The Neumann gap of a polyomino of 13 squares

· · · A · B
· · C D E F
G H I · J ·
K · L · · ·
M · · · · ·

With ∂ψ/∂n = 0 on the boundary of these 13 unit squares, the continuum −∇² has λ₁ = 0. Bound λ₂. How good are the upper bounds from its area and moments?

Bounds are rounded outwards (lower ones down, upper ones up). Widths and ratios come from the printed bounds.

Let m be the mean of ψ on a square. Over adjacent pairs, Σ(m − m′)² ≤ ∫|∇ψ|², and the variance within the squares is at most ∫|∇ψ|²/π². Adding the variances between and within them gives 1/λ₂ ≤ 1/a + 1/π², where a is the gap of the squares' graph Laplacian.

The graph is a tree. Join every pair of squares by its path. By Cauchy–Schwarz, 13/a is at most the largest total length of the paths through one link.

link | smaller side | sizes | each side's summed distances to it | total length
CI | GHIKLM | 6, 7 | 11, 15 | 6×7 + 7×11 + 6×15 = 209
CD | ABDEFJ | 6, 7 | 9, 17 | 6×7 + 7×9 + 6×17 = 207
HI | GHKM | 4, 9 | 6, 23 | 4×9 + 9×6 + 4×23 = 182
DE | BEFJ | 4, 9 | 4, 25 | 4×9 + 9×4 + 4×25 = 172
GH | GKM | 3, 10 | 3, 32 | 3×10 + 10×3 + 3×32 = 156
GK | KM | 2, 11 | 1, 42 | 2×11 + 11×1 + 2×42 = 117
EF | BF | 2, 11 | 1, 35 | 2×11 + 11×1 + 2×35 = 103
KM | M | 1, 12 | 0, 53 | 12 + 53 = 65
BF | B | 1, 12 | 0, 46 | 12 + 46 = 58
EJ | J | 1, 12 | 0, 37 | 12 + 37 = 49
AD | A | 1, 12 | 0, 32 | 12 + 32 = 44
IL | L | 1, 12 | 0, 32 | 12 + 32 = 44

So a ≥ 13/209 and λ₂ ≥ 0.0618. The Laplacian has the diagonal (1, 1, 2, 3, 3, 2, 2, 2, 3, 1, 2, 1, 1). With 0.0851 taken off it, the pivots are 0.915, 0.915, 1.91, 1.30, 2.15, 0.356, 1.91, 1.39, 1.29, −0.307, 1.14, 0.486, 4.3×10⁻⁵. Only J's is negative, so a > 0.0851 and λ₂ ≥ 0.0843. From above, try a bilinear ψ with these corner values:

  ·   ·   ·  −8  −7 −19 −18
  ·   ·  −1  −5  −9 −17 −18
 16  13   5  −1 −12 −15 −17
 18  15   7   6 −15 −14   ·
 20  21   7   7   ·   ·   ·
 22  22   ·   ·   ·   ·   ·

Summed from A to M, ∫|∇ψ|² = (40 + 10 + 304 + 388 + 208 + 28 + 78 + 408 + 220 + 28 + 118 + 4 + 16)/6 = 925/3, ∫ψ² = (1906 + 11668 + 160 + 1822 + 6418 + 10114 + 8688 + 3804 + 754 + 7066 + 12376 + 1642 + 16264)/36 = 41341/18 and ∫ψ = −1/4. Without its mean, ψ gives λ₂ ≤ 0.135. On triangles of diameter h, Crouzeix–Raviart elements with Liu's correction, and conforming linear ones, give these lower and upper bounds:

h | edges | lower | upper | width/upper | time
1 | 92 | 0.098 | 0.138 | 29% | 9 ms
1/2 | 340 | 0.107 | 0.124 | 14% | 20 ms
1/4 | 1304 | 0.1119 | 0.1182 | 5.3% | 30 ms
1/8 | 5104 | 0.1137 | 0.1163 | 2.2% | 0.2 s (also bounding λ₃ to λ₆)

From the picture's lower left corner, the centroid is (75/26, 73/26), the variances of x and y are 6265/2028 and 2785/2028, and their covariance is 240/169. So 2x + y, less its mean, gives λ₂ ≤ 0.258, which is 2.2 times the table's 0.1163. The disc of equal area (Szegő–Weinberger) gives 1.8412²π/13 ≤ 0.820, or 7.1 times.